Bounds on the charge gap of 1,1-diphenylethylene in the Pariser–Parr–Pople model

The molecule is C₁₄H₁₂, with the SMILES C=C(c1ccccc1)c1ccccc1. Its 14 carbons, numbered in that order, have one π orbital each, and the 15 bonds are 1–2–…–8, 9–10–11–12–13–14, 2–9, 3–8 and 9–14. The Hamiltonian is H = −t Σ hᵢⱼ + U Σ nᵢ↑nᵢ↓ + Σ Vᵢⱼ(nᵢ − 1)(nⱼ − 1), where hᵢⱼ = Σσ (c†ᵢσ cⱼσ + h.c.) hops along a bond. Here t = 2.4 eV and U = 11.26 eV. The geometry is idealized as flat, with bonds of 1.4 Å, regular rings, radial bonds from the rings and 120° angles in the chains; 1–2–3–8 and 1–2–9–10 are trans. The last sum has each pair of atoms once. At r Å apart, Vᵢⱼ is Ohno's form U/√(1 + (Ur/14.4)²) rounded to 0.01 eV, which at the shortest distances gives 7.59 eV at 1.40 Å, 5.25 eV at 2.425 Å and 4.68 eV at 2.80 Å.

E(N) is the lowest energy of this finite lattice model with N π electrons and any spin. We bound Δ = E(15) + E(13) − 2E(14), the model's ionization energy less its electron affinity.

Bounds are rounded outwards (lower ones down, upper ones up). Differences and percentages come from the printed numbers.

The Hückel levels are ±5.5374, ±4.8000, ±3.6853, ±2.4000 (three times) and ±1.3548 eV, so 14 free electrons close a shell below a gap of 2.7096 eV. Atom by atom, the frontier orbitals are (0.62, 0.35, −0.21, −0.23, 0.08, 0.28, 0.08, −0.23, −0.21, −0.23, 0.08, 0.28, 0.08, −0.23) at −1.3548 eV and (0.62, −0.35, −0.21, 0.23, 0.08, −0.28, 0.08, 0.23, −0.21, 0.23, 0.08, −0.28, 0.08, 0.23) at 1.3548 eV. The graph is bipartite, so particle–hole symmetry gives E(15) = E(13) + 11.26 eV.

energy | N = 13 | N = 14 | N = 15 | second difference
free electrons | −43.8002 | −45.1550 | −43.8002 | 2.7096
best determinant found (upper bounds) | −32.679 | −30.943 | −21.419 | 7.788
matrix-product state (upper bounds) | −34.369 | −32.919 | −23.109 | 8.360

To prove Δ > 0, lower bounds on E(13) and E(15) must add up to more than 2×(−32.919) = −65.838 eV. For each N we minimize ⟨H⟩ over moments for which ⟨A†B⟩ is a positive semidefinite matrix and ⟨A†(Σnᵢ − N)⟩ = 0, averaging over the symmetry (3↔9, 4↔14, 5↔13, 6↔12, 7↔11, 8↔10), and verify the dual solution in interval arithmetic. For N = 13 and 15 every multiplet has a member with total Sᶻ = ½, so that is fixed too. Rung 0 draws A and B from 1, cᵢσ, nᵢ, nᵢ↑nᵢ↓, cᵢ↑cᵢ↓ and the spins Sᵢ, and each later rung adds a family, all together with adjoints, spin-rotated images and i ↔ j.

rung | added | most moments | seconds | E(13) ≥ | E(14) ≥ | E(15) ≥ | Δ ≥ | Δ ≤
0 | – | 643 | 1.5 | −45.843 | −45.156 | −34.583 | −14.588 | 32.834
1 | nᵢ↓cᵢ↑ on the 14 atoms | 925 | 2.1 | −41.285 | −39.161 | −30.025 | −5.472 | 20.844
2 | c†ᵢσ cⱼσ′ and cᵢσ cⱼσ′ on the 15 bonds | 2707 | 33 | −36.823 | −34.687 | −25.563 | 3.452 | 11.896
3 | Sᶻᵢcⱼ↑ + S⁻ᵢcⱼ↓ on the 15 bonds | 3785 | 63 | −36.420 | −34.318 | −25.160 | 4.258 | 11.158

Rung 2 is the first to prove Δ > 0. By the last, 14 electrons are favoured over both 13 and 15 for every chemical potential between −32.919 + 36.420 = 3.501 and −25.160 + 32.919 = 7.759 eV. From rung 2 on, the interaction provably widens the free gap of 2.7096 eV. The last brackets on the three energies are 2.051, 1.399 and 2.051 eV wide, which makes that on Δ 6.900 eV wide, or 83% of the trial states' |Δ|.

Rung 2 gives these bounds when it is told less about the sector.

rung 2 with | E(13) ≥ | E(14) ≥ | E(15) ≥ | Δ ≥ | Δ ≤
no condition on Sᶻ | −37.240 | −34.687 | −25.980 | 2.618 | 11.896
only ⟨Σnᵢ⟩ = N | −37.240 | −34.687 | −25.980 | 2.618 | 11.896

These are some of the last rung's uncertified moments, with the symmetry-averaged trial states' in brackets.

moment | N = 13 | N = 14 | N = 15
⟨n₁⟩ | 0.818 (0.758) | 1.000 (1.000) | 1.182 (1.242)
⟨n₂⟩ | 0.936 (0.828) | 1.000 (1.000) | 1.064 (1.172)
⟨n₃⟩ | 0.986 (1.036) | 1.000 (1.000) | 1.014 (0.965)
⟨n₄⟩ | 0.934 (0.937) | 1.000 (1.000) | 1.066 (1.063)
⟨n₅⟩ | 0.936 (0.962) | 1.000 (1.000) | 1.064 (1.038)
⟨n₆⟩ | 0.881 (0.871) | 1.000 (1.000) | 1.119 (1.129)
⟨n₇⟩ | 0.939 (0.968) | 1.000 (1.000) | 1.061 (1.032)
Σ⟨nᵢ↑nᵢ↓⟩ | 2.252 (2.386) | 2.797 (2.781) | 3.252 (3.386)

For the plain Hubbard model on the same graph, in units of t, rung 2 gives:

model | E(13) | E(14) | E(15) | Δ ≥ | trial Δ | Δ ≤
Hubbard, U = 1t | [−15.683, −15.476] | [−15.704, −15.557] | [−14.683, −14.476] | 0.748 | 1.162 | 1.456
Hubbard, U = 2t | [−13.780, −13.155] | [−13.291, −12.789] | [−11.780, −11.155] | 0.018 | 1.268 | 2.272
Hubbard, U = 4t | [−11.215, −9.794] | [−9.946, −8.735] | [−7.215, −5.794] | −0.960 | 1.882 | 4.304